Quantum free energy of scalar vibrations on the trillium lattice with two types of bond at T = 1/8

The infinite trillium lattice has sites A, B, C and D in each cell (r₁,r₂,r₃). With a bare letter meaning cell 0, the bonds of type 1 are the translates of A–B, A–B(0,1,0), A–C, A–C(0,0,−1), A–D(0,1,−1), A–D(1,1,−1), B–C(−1,0,0), B–D and C–D(1,0,0); those of type 2 are the translates of B–C, B–D(0,0,−1) and C–D(1,1,0). Each site has one displacement u, with mass 1 and a pinning energy (1/2)u². Bonds have energy ½κ(u − u′)², with κ = 1 on type 1 and 2 on type 2. With ħ and Boltzmann's constant 1, bound W, the excess of the quantum over the classical free energy per mode.

Bounds are rounded outwards (lower ones down, upper ones up), and the gaps between them come from the printed numbers. The factor by which the site weights grow is rounded up to a multiple of 1/2.

W is the mean of g = T ln(sinh y/y), y = 4√x, over the eigenvalues x = ω² of D, the matrix of force constants. As a sum of T ln(1 + x/ν²) over Matsubara frequencies ν, g(x) has derivatives of alternating sign. The absolute entries of D map the site weights (2, 3, 3, 3) to (32, 49, 49, 49), at most 33/2 times as much, so x ≤ 33/2, and pinning gives x ≥ 1.

Summing the squares in a row of Dᵏ gives the diagonal of D²ᵏ.
At A, D²: 7² + 6×1² = 55; D⁴: 55² + 6×14² + 6×2² + 18×1² = 4243; D⁶: 469² + 6×160² + 6×41² + 6×22² + 6×19² + 6×18² + 6×4² + 12×3² + 18×2² + 12×1² = 390949.
At B, C and D, D²: 9² + 2×2² + 4×1² = 93; D⁴: 93² + 2×35² + 2×17² + 2×14² + 2×4² + 10×2² + 12×1² = 12153.

For k = 0, 1, …, the moments mₖ = ⟨xᵏ⟩ begin 1, 17/2, 167/2, 1793/2, 20351/2, 119746, 2889059/2, 35483129/2. The means of (33/2 − x)xᵏ begin 8, 227/4, 1925/4, 18467/4, 192599/4, 1062559/2. Those of (x − 1)xᵏ begin 15/2, 75, 813, 9279, 219141/2, 2649567/2, and with both factors 195/4, 849/2, 8271/2, 43533.

A Gauss, Radau or Lobatto rule replaces the spectrum by a few weighted nodes with the same moments up to order K, fixing none, one or both ends of x's range as nodes. The others are the roots of a polynomial that is orthogonal under the weight which vanishes at those ends. The rule integrates a Hermite interpolant of g, whose remainder has one sign, so rules with a node at 1 give lower bounds and the others upper bounds.
K = 1: Lobatto gives (16/31) g(1) + (15/31) g(33/2) ≈ 0.124 + 0.772, so W ≥ 0.896.
   Gauss gives g(17/2), so W ≤ 1.065.
K = 2: Radau gives (1/6) g(1) + (5/6) g(10) ≈ 0.040 + 0.981, so W ≥ 1.021.
   Radau gives (256/301) g(227/32) + (45/301) g(33/2) ≈ 0.807 + 0.239, so W ≤ 1.046.
K = 3: Lobatto gives 0.10807 g(1) + 0.81168 g(566/65) + 0.080247 g(33/2) ≈ 0.0259 + 0.8768 + 0.1281, so W ≥ 1.0308.
   Gauss, from the roots of 5x² − 83x + 288, gives 0.4702 g((83 − √1129)/10) + 0.5298 g((83 + √1129)/10) ≈ 0.3534 + 0.6855, so W ≤ 1.0389.
K = 4: Radau, from the roots of 105x² − 1915x + 7768, gives (43/993) g(1) + 0.52250 g(6.0898) + 0.434200 g(12.1483) ≈ 0.01039 + 0.44989 + 0.57606, so W ≥ 1.0363.
   Radau, from the roots of 3357x² − 51323x + 162128, gives 0.38966 g(4.4602) + 0.58333 g(10.828) + 0.027011 g(33/2) ≈ 0.2738 + 0.7213 + 0.0431, so W ≤ 1.0382.
K = 5: Lobatto, from the roots of 19027x² − 325968x + 1224354, gives 0.03185 g(1) + 0.465470 g(5.56144) + 0.4898521 g(11.57042) + 0.012828 g(33/2) ≈ 0.007645 + 0.377945 + 0.630835 + 0.020472, so W ≥ 1.03689.
   Gauss, from the roots of 1032x³ − 24711x² + 175801x − 356128, gives 0.21674 g(3.4826) + 0.44841 g(7.8674) + 0.334848 g(12.5947) ≈ 0.12900 + 0.45451 + 0.45412, so W ≤ 1.03763.
K = 6: Radau, from the roots of 68002x³ − 1805376x² + 14813801x − 36567326, gives 0.0185229 g(1) + 0.324644 g(4.6026) + 0.386652 g(9.0821) + 0.2701815 g(12.86415) ≈ 0.004446 + 0.232880 + 0.428798 + 0.371161, so W ≥ 1.03728.
   Radau, from the roots of 3623134x³ − 81093475x² + 530643239x − 976859108, gives 0.163965 g(3.12468) + 0.434823 g(7.09377) + 0.395929 g(12.1637) + 0.005283 g(33/2) ≈ 0.090623 + 0.412789 + 0.525691 + 0.008431, so W ≤ 1.03754.

Gaps are relative to the last row's midpoint, W ≈ 1.04, and some odd K are skipped.
K | W ≥ | W ≤ | gap/W
6 | 1.03728 | 1.03754 | 0.025%
7 | 1.03734 | 1.03746 | 0.012%
8 | 1.037407 | 1.037445 | 0.0037%
10 | 1.0374232 | 1.0374305 | 0.00070%
12 | 1.0374266 | 1.0374280 | 0.00013%
13 | 1.03742685 | 1.03742750 | 6.3×10⁻⁵%
These rules and 16 exact moments took 0.2 s. The Wigner–Kirkwood series begins 17/6 − 668/45 + 459008/2835 − 10419712/4725 ≈ −2055, with growing terms. At K = 8, knowing only x ≤ 33 gives W ≤ 1.037451, and having no ceiling W ≤ 1.037456, which multiply the gap by 1.2 and 1.3. A floor of 0 in place of 1 gives W ≥ 1.037355, which multiplies it by 2.4.

Doubling the mass of every D changes the moments to 1, 59/8, 1045/16, 20513/32, 427585/64, …, and K = 13 then gives 0.9413441 ≤ W′ ≤ 0.9413456. The reduced isotopic partition-function ratio r per D has ln r = 4(W − W′)/T, so 3.074600 ≤ ln r ≤ 3.074669, where Bigeleisen and Mayer's first-order formula gives 12.0.